Sum-rule bounds on the polarizability of HgCl₂

HgCl₂ is linear, in the order Cl–Hg–Cl along z. It has Cl–Hg = 2.31 Å. Ĥ is the Coulomb Hamiltonian of 10 electrons (44 more are frozen) in 10 orbitals: 6σu² 3πu⁴ 3πg⁴ of Hartree–Fock (RHF) in def2-TZVPD (whose core potential replaces a further 60 electrons, not counted in the labels), and the 5 virtual combinations spanning their coupled response to an electric field along z. Its rounded integrals define a finite-basis problem, not the continuum one. Energies are in Eh, with totals counted from E(RHF) = −1071.622 Eh. The Fock levels are 6σu −0.480, 3πu −0.469, 3πg −0.447, v₁ 0.043, v₂ 0.184 and v₃ 0.329. Percentages are uncertified weights of vectors in excitations i → a of the RHF determinant (only the largest are listed).

ψ is the lowest of 2584 ¹Ag states (in D₂h). An excited state n, at ω above it, has strength s = |⟨n|Z|ψ⟩|², where Z sums the electrons' coordinates. Bound α_zz = 2Σs/ω in atomic units, from the sums m_k = Σsωᵏ, which are expectation values in ψ, and a sharp floor under ω. Bounds are rounded outwards. Widths are taken from the printed bounds; other table entries, intermediate steps and diagnostics use unrounded values.

Z takes ψ into 2484 excited ¹B₁u states, as 56% 6σu → v₁, 33% 3πg → v₂ and 9.1% 3πu → v₃. The lowest (96% 6σu → v₁) has ω ≥ Δ = 0.349. Both ψ and Δ come from an untimed diagonalization, and are then verified. The sums are m₀ = 14.3032, m₁ = 5.83983, m₂ = 2.50974 and m₃ = 1.20465. Putting every ω at Δ gives Unsöld's α_zz ≤ 2m₀/Δ = 28.606/0.349 ≈ 82.0. The mean is a₁ = m₁/m₀ = 0.40829, so by convexity α_zz ≥ 28.606/0.40829 ≈ 70.0. With the variance b₁² = m₂/m₀ − a₁² ≈ 0.00877, the worst case is a 2×2 matrix with elements a₁, b₁ and a* that has one level at Δ. That needs a* = 0.349 + 0.00877/(0.40829 − 0.349) ≈ 0.4969, so α_zz ≤ 28.606/(0.40829 − 0.00877/0.4969) ≈ 73.3. From m₃ the true element is a₂ ≈ 1.027, and 28.606/(0.40829 − 0.00877/1.027) ≈ 71.5 is a lower bound again. In general the sums through m_2k fix k Lanczos steps, and α_zz = 2m₀/(a₁ − b₁²/(a₂ − b₂²/…)). As the derivatives of 1/ω alternate in sign, this is too low when cut off after a_k (Gauss), and too high when closed by the a* that puts a pole at Δ (Radau):
k | a_k | b_k | a* | α_zz ≥ | ≤ | width/middle
1 | 0.4083 | 0.09364 | 0.4969 | 70.0 | 73.3 | 4.6%
2 | 1.027 | 0.4656 | 0.7582 | 71.56 | 72.16 | 0.83%
3 | 1.195 | 0.6064 | 1.190 | 71.89 | 72.05 | 0.22%
4 | 1.773 | 0.8315 | 1.536 | 71.979 | 72.022 | 0.060%
5 | 2.316 | 1.021 | 1.686 | 72.003 | 72.016 | 0.018%

The 5 steps take 17 ms. At k = 2, Gauss puts the rounded strengths 14.00 at 0.394 and 0.31 at 1.041, and Radau 7.45 at 0.349, 6.77 at 0.461 and 0.08 at 1.383. The uncertified spectrum's main lines are 5.97 at 0.350 (96% 6σu → v₁), 7.83 at 0.429 (90% 3πg → v₂) and 0.329 at 0.621 (88% 3πu → v₃). Radau's pole at Δ gives 59% of its bound, and the real level 47% of α_zz. The upper side has 24% of the unrounded slack. The oscillator strengths sum to 2m₁ = 11.7, against 10 active electrons, and Kirkwood's continuum formula 4m₀²/10 = 81.83 is no lower bound here: it exceeds the upper one.

For comparison, coupled Hartree–Fock with all explicit electrons and all of def2-TZVPD gives α_zz = 84.9 (uncertified). At a frequency ν < 0.349, 2/ω becomes 1/(ω − ν) + 1/(ω + ν). At k = 5, the ν² coefficient of α_zz lies in [478.7, 480.3], and α_zz(ν) in:
ν | k = 1 | k = 2 | k = 5
0.1 | [74.5, 79.0] | [76.44, 77.43] | [77.147, 77.182]
0.21 | [95.2, 108.9] | [99.6, 104.1] | [102.56, 102.93]
0.31 | [165, 299] | [186, 256] | [220, 240]

Changing Cl–Hg from 2.31 Å, with new orbitals:
Cl–Hg | Δ | m₀ | a₁ | b₁ | α_zz at k = 1 | at k = 5
2.00 Å | 0.374 | 14.02 | 0.4745 | 0.0759 | [59.1, 60.9] | [59.8215, 59.8264]
2.70 Å | 0.242 | 14.74 | 0.2947 | 0.118 | [100, 111] | [109.751, 109.766]

So α_zz rises at each step from 2.00 Å to 2.70 Å.